Choosing moments to bound the energy of the dianion of [6]radialene in the Pariser–Parr–Pople model

The neutral parent is C₁₂H₁₂, with the SMILES C=C1C(=C)C(=C)C(=C)C(=C)C1=C. Its 12 carbons, numbered in that order, have one π orbital each, and the 12 bonds are 1–2–3–4, 5–6, 7–8, 9–10, 11–12, 2–11, 3–5, 5–7, 7–9 and 9–11. The Hamiltonian is H = −Σ tᵢⱼhᵢⱼ + U Σ nᵢ↑nᵢ↓ + Σ Vᵢⱼ(nᵢ − 1)(nⱼ − 1), where hᵢⱼ = Σσ (c†ᵢσ cⱼσ + h.c.) hops along a bond. The hopping tᵢⱼ is 2.2 eV on 2–3, 2–11, 3–5, 5–7, 7–9 and 9–11, and 2.6 eV on the other bonds, with U = 11.13 eV. The geometry is idealized as flat, with bonds of 1.4 Å, regular rings and radial bonds from the rings. The last sum has each pair of atoms once. At r Å apart, Vᵢⱼ is the Mataga–Nishimoto form U/(1 + Ur/14.4) rounded to 0.01 eV, which at the shortest distances gives 5.35 eV at 1.40 Å, 3.87 eV at 2.425 Å and 3.52 eV at 2.80 Å.

E₀ is the lowest energy of this finite lattice model with 14 π electrons. Which of nine families of constraints raise a lower bound on it most?

Bounds are rounded outwards (lower ones down, upper ones up), and in the table of candidates, shares between 1.5% and 2% are rounded down. Unless stated otherwise, gaps and percentages come from the printed numbers.

The Hückel levels are ±5.606, ±3.923 (twice), ±1.723 (twice) and ±1.206 eV, so 14 free electrons close a shell below a gap of 0.517 eV, at a total of −33.80 eV. With the interaction, the best determinant found, which breaks spin symmetry with |n↑ − n↓| up to 0.54, gives E₀ ≤ 2.553 eV, and a Lanczos vector of spin 0 over 627,264 determinants gives E₀ ≤ 0.162 eV. Their difference, 2.391 eV, serves as the correlation energy.

A ground state makes the matrix ⟨A†B⟩ positive semidefinite for A, B in any list of operators, and has ⟨A†(Σnᵢ − 14)⟩ = 0, so the least ⟨H⟩ under these conditions is a lower bound. The first list has 1, cᵢσ, nᵢ, nᵢ↑nᵢ↓, cᵢ↑cᵢ↓, the spins Sᵢ and their adjoints. Averaging over spin rotations and the 12 permutations of the atoms that preserve H leaves 68 unknown moments, and the bound is −10.325 eV. No state has the optimal moments found. They make atom 2 empty, single and double with probabilities p₀ = 0.000, p₁ = 0.928 and p₂ = 0.072, for which Cauchy–Schwarz limits √(⟨h₁₂⟩² + ⟨h₂₃⟩² + ⟨h₂,₁₁⟩²) to √(8p₁)(√p₀ + √p₂) = 0.73, yet they have √(1.485² + 0.805² + 0.805²) = 1.87.

At atom 2 the equations of motion are
  [c₂↑, H] = −2.6c₁↑ − 2.2c₃↑ − 2.2c₁₁↑ + 11.13n₂↓c₂↑ + φc₂↑,
  [n₂↓c₂↑, H] = 11.13n₂↓c₂↑ + φn₂↓c₂↑ − 2.6(n₂↓c₁↑ − S⁻₂c₁↓ + c†₁↓c₂↑c₂↓) − 2.2(n₂↓c₃↑ − S⁻₂c₃↓ + c†₃↓c₂↑c₂↓) − 2.2(n₂↓c₁₁↑ − S⁻₂c₁₁↓ + c†₁₁↓c₂↑c₂↓),
where φ = 5.35(n₁ − 1) + 5.35(n₃ − 1) + 5.35(n₁₁ − 1) + 3.87(n₄ − 1) + … is the potential of the other atoms.
They suggest some of these nine candidates, each taken together with adjoints, spin-rotated images and i ↔ j:
- Hubbard operators: nᵢ↓cᵢ↑ on the 12 atoms
- bond hops: c†ᵢσ cⱼσ′ on the 12 bonds
- spin-dressed electrons: Sᶻᵢcⱼ↑ + S⁻ᵢcⱼ↓ on the 12 bonds
- pair-dressed holes: c†ⱼ↓cᵢ↑cᵢ↓ on the 12 bonds
- spin-3/2 operators: S⁺ᵢcⱼ↓ on the 12 bonds
- electron triples: cᵢ↑cᵢ↓cⱼ↑ on the 12 bonds
- distant spin dressings: Sᶻᵢcₖ↑ + S⁻ᵢcₖ↓ on the 18 pairs i, k two bonds apart
- distant charge dressings: nᵢcₖ↑ on the 18 pairs i, k two bonds apart
- three-site density matrices: ρ ⪰ 0 on the 18 connected triples

Each round tries every candidate left. The table gives the share of the remaining gap that it closes, and the best is kept. A row ends when its family is kept. We stop after six rounds. Figures for sets whose bounds aren't printed use unrounded values.

candidate | round 1 | round 2 | round 3 | round 4 | round 5 | round 6
Hubbard operators | 55% | 23%
bond hops | 67%
spin-dressed electrons | 0% | 22% | 30%
pair-dressed holes | 39% | 10% | 7% | 27% | 11%
spin-3/2 operators | 0% | 1% | <0.1% | 0.2% | 0% | 0%
electron triples | 1% | 13% | 12% | 11% | 1.7% | 0.5%
distant spin dressings | 0% | 5% | 11% | 9% | 8% | 9%
distant charge dressings | 4% | 1% | 7% | 15% | 5% | 5%
three-site density matrices | 56% | 23% | 24% | 31%

round | added | moments | largest block | seconds for the kept set | E₀ ≥ | gap/correlation energy
1 | bond hops | 138 | 15 | 0.06 | −3.331 | 146%
2 | Hubbard operators | 159 | 15 | 0.07 | −2.512 | 112%
3 | spin-dressed electrons | 226 | 15 | 0.1 | −1.701 | 78%
4 | three-site density matrices | 308 | 15 | 0.2 | −1.130 | 54%
5 | pair-dressed holes | 396 | 22 | 0.2 | −0.992 | 48%
6 | distant spin dressings | 602 | 31 | 0.5 | −0.889 | 44%

The spin-dressed electrons work together with the bond hops: they raise the bound by under 0.001 eV in round 1, but by 0.768 eV in round 2. Once the bond hops are in, the gain from three-site density matrices falls from 5.924 eV to 0.788 eV. Leaving one family out of the final set multiplies its gap by 1.84 (bond hops), 1.12 (Hubbard operators), 1.56 (spin-dressed electrons), 1.19 (three-site density matrices), 1.13 (pair-dressed holes) and 1.10 (distant spin dressings).

Here are some uncertified moments of the optima found, beside the symmetry-averaged trial state's. Some spin correlations are left out.

moment | round 1 | round 2 | round 6 | trial state
⟨n₁⟩ | 1.252 | 1.242 | 1.251 | 1.253
⟨n₂⟩ | 1.081 | 1.091 | 1.082 | 1.080
⟨n₁↑n₁↓⟩ | 0.283 | 0.273 | 0.293 | 0.298
⟨n₂↑n₂↓⟩ | 0.198 | 0.227 | 0.235 | 0.238
⟨h₁₂⟩ | 1.336 | 1.355 | 1.329 | 1.354
⟨h₂₃⟩ | 0.895 | 0.821 | 0.815 | 0.771
⟨S₁·S₂⟩ | – | – | −0.273 | −0.279
⟨S₂·S₃⟩ | – | – | −0.093 | −0.080

The mean occupations per one-electron orbital, each rounded on its own, are:

level | round 1 | round 2 | round 6 | trial state
−5.606 | 1.898 | 1.999 | 1.967 | 1.971
−3.923 | 1.983 | 1.988 | 1.959 | 1.952
−1.723 | 1.988 | 1.885 | 1.918 | 1.904
−1.206 | 1.998 | 1.906 | 1.902 | 1.914
1.206 | 1.879 | 1.338 | 1.600 | 1.408
1.723 | 0.128 | 0.455 | 0.284 | 0.397
3.923 | 0.012 | 0.040 | 0.080 | 0.075
5.606 | 0.002 | 0.023 | 0.048 | 0.050

With the multipliers checked in interval arithmetic, the families kept give −0.889 ≤ E₀ ≤ 0.162 eV.